Two-sided bounds for a Dirac particle in the Gaussian well

In the continuum in two dimensions (ħ = c = 1, unit mass), the radial Dirac equations are G′ + κG/r = (1 + E − V)F and F′ − κF/r = (1 − E + V)G, with V = −2.5e^(−0.25r²). Bound the lowest level above −1 for κ = −1/2, κ = −3/2 and κ = 1/2. Errors are relative to the binding energy 1 − E.

Bounds are rounded outwards (lower ones down, upper ones up). Errors come from the printed numbers.

Eliminating F shows that Q = ∫[(G′ + κG/r)²/(1 + E − V) + (1 − E + V)G²] dr vanishes on an eigenfunction. Its denominator is positive for E > −1, as V ≤ 0. Completing the square with any guess y(r) for −F/G gives Q ≥ ∫(1 + y²)(L − E)G² dr, where L = V + (1 − y² + y′ − 2κy/r)/(1 + y²). So E ≥ inf L. Since Q falls as E rises, any G with Q < 0 at a trial energy under 1 puts a level below it (Talman's minimax). Averages are taken in G². From a simple start, and with coefficients from convex optimization, each step adds the term that does best and can be rounded and proved in interval arithmetic, with near ties going to the shorter formula. A few of the others, picked by rank, are compared with it, using unrounded and uncertified optima. The tables give L at a few radii, the lower bound's error, and the time to round and prove it. Errors are measured from the middle of a validated node count's interval.

Take κ = −1/2.
1. With y = 12r/(25 + r²), y′ + y/r = 600/(25 + r²)² and L ≥ −0.576, tightest at r ≈ 0.78.
2. Adding r/√(4 + r²) removes 75% of the error. That gain would be 97% as large with r/(4 + r²) and under 1% with e^(−5r). With y = 27r/(25 + r²) − 1.19r/√(4 + r²), y′ + y/r = 1350/(25 + r²)² − 1.19(8 + r²)/(4 + r²)^(3/2) and L ≥ −0.531, tightest at r ≈ 0 and 1.2.
3. Adding r/(5 + r) removes 44% of the error. That gain would be 87% as large with r/√(0.25 + r²) and 32% with r/√(25 + r²). With y = 28r/(25 + r²) − 2r/√(4 + r²) + 1.98r/(5 + r), y′ + y/r = 1400/(25 + r²)² − 2(8 + r²)/(4 + r²)^(3/2) + 1.98(10 + r)/(5 + r)² and L ≥ −0.5243, tightest at r ≈ 0.52 and 1.4.
A node count gives −0.51563 < E < −0.51562.
step | L(0.1) | L(0.4) | L(0.86) | L(1.5) | L(3) | error | time
1 | −0.541 | −0.558 | −0.575 | −0.469 | −0.076 | 4.0% | 40 ms
2 | −0.529 | −0.524 | −0.525 | −0.522 | −0.332 | 1.0% | 0.1 s
3 | −0.4895 | −0.5224 | −0.5192 | −0.5234 | −0.414 | 0.57% | 0.2 s
G = √r e^(−1.1r) has ⟨V⟩ ≈ −1.96817 and ⟨1.1²/(0.553 − V)⟩ ≈ 0.52014, whose sum is below −1.447, so E ≤ −0.447 (4.5%). G = √r e^(−1.76√(r² + 1)) has ⟨V⟩ ≈ −2.046027 and ⟨(1.76r/√(1 + r²))²/(0.4864 − V)⟩ ≈ 0.532306, whose sum is below −1.5136, so E ≤ −0.5136 (0.13%). The Schrödinger equation gives about −0.51057, rest mass included, which these bounds exclude even without the node count.

Take κ = −3/2.
1. With y = 0.5, L = V + (0.75 + 1.5/r)/1.25 ≥ −0.157, tightest at r ≈ 1.1.
2. Adding r/(25 + r²) removes 86% of the error. That gain would be 91% as large with r e^(−2r). The constant drops out. With y = 11r/(25 + r²), y′ + 3y/r = 22(50 + r²)/(25 + r²)² and L ≥ 0.149, tightest at r ≈ 1.2 and 6.6.
A node count gives 0.19789 < E < 0.19790.
step | L(0.4) | L(0.8) | L(1.3) | L(2) | L(3) | error | time
1 | 1.198 | −0.030 | −0.115 | 0.280 | 0.737 | 44% | 20 ms
2 | 0.230 | 0.175 | 0.156 | 0.246 | 0.345 | 6.1% | 60 ms
G = r^(3/2) e^(−1.5r) has ⟨V⟩ ≈ −1.60777 and ⟨1.5²/(1.23 − V)⟩ ≈ 0.83754, whose sum is below −0.77, so E ≤ 0.23 (4.0%). G = r^(3/2) e^(−1.96√(r² + 1)) has ⟨V⟩ ≈ −1.649679 and ⟨(1.96r/√(1 + r²))²/(1.1998 − V)⟩ ≈ 0.849466, whose sum is below −0.8002, so E ≤ 0.1998 (0.24%).

Take κ = 1/2.
1. With y = −0.61/r + 0.4, y′ − y/r = 1.22/r² − 0.4/r and L ≥ −0.266, tightest at r ≈ 1.1.
2. Adding r/(25 + r²) removes 93% of the error. That gain would be 96% as large with r e^(−0.2r). With y = −0.53/r − 0.1 + 10.37r/(25 + r²), y′ − y/r = 1.06/r² + 0.1/r − 20.74r²/(25 + r²)² and L ≥ 0.015, tightest at r ≈ 0.54 and 1.4.
3. Adding r/(0.25 + r²) removes 58% of the error. That gain would be 99% as large with r/√(4 + r²). With y = −0.525/r − 0.3 + 12.58r/(25 + r²) + 0.139r/(0.25 + r²), y′ − y/r = 1.05/r² + 0.3/r − 25.16r²/(25 + r²)² − 4.448r²/(1 + 4r²)² and L ≥ 0.027, tightest at r ≈ 0.75 and 1.5.
A node count gives 0.03565 < E < 0.03566.
step | L(0.2) | L(0.59) | L(1.1) | L(1.9) | L(3) | error | time
1 | 0.327 | 0.152 | −0.264 | 0.100 | 0.664 | 31% | 50 ms
2 | 0.099 | 0.016 | 0.021 | 0.044 | 0.150 | 2.1% | 90 ms
3 | 0.0316 | 0.0306 | 0.0308 | 0.0366 | 0.0982 | 0.90% | 0.3 s
G = r^(3/2) e^(−1.4r) has ⟨V⟩ ≈ −1.52582 and ⟨(2/r − 1.4)²/(1.073 − V)⟩ ≈ 0.59807, whose sum is below −0.927, so E ≤ 0.073 (3.9%). G = r^(3/2) e^(−2.06√(r² + 1.44)) has ⟨V⟩ ≈ −1.634393 and ⟨(2/r − 2.06r/√(1.44 + r²))²/(1.0377 − V)⟩ ≈ 0.672016, whose sum is below −0.9623, so E ≤ 0.0377 (0.21%).

Without the node counts, the best bounds above put E(−3/2) − E(−1/2) between 0.662 and 0.725, and E(1/2) − E(−3/2) between −0.173 and −0.111, which fixes the sign of this spin–orbit splitting.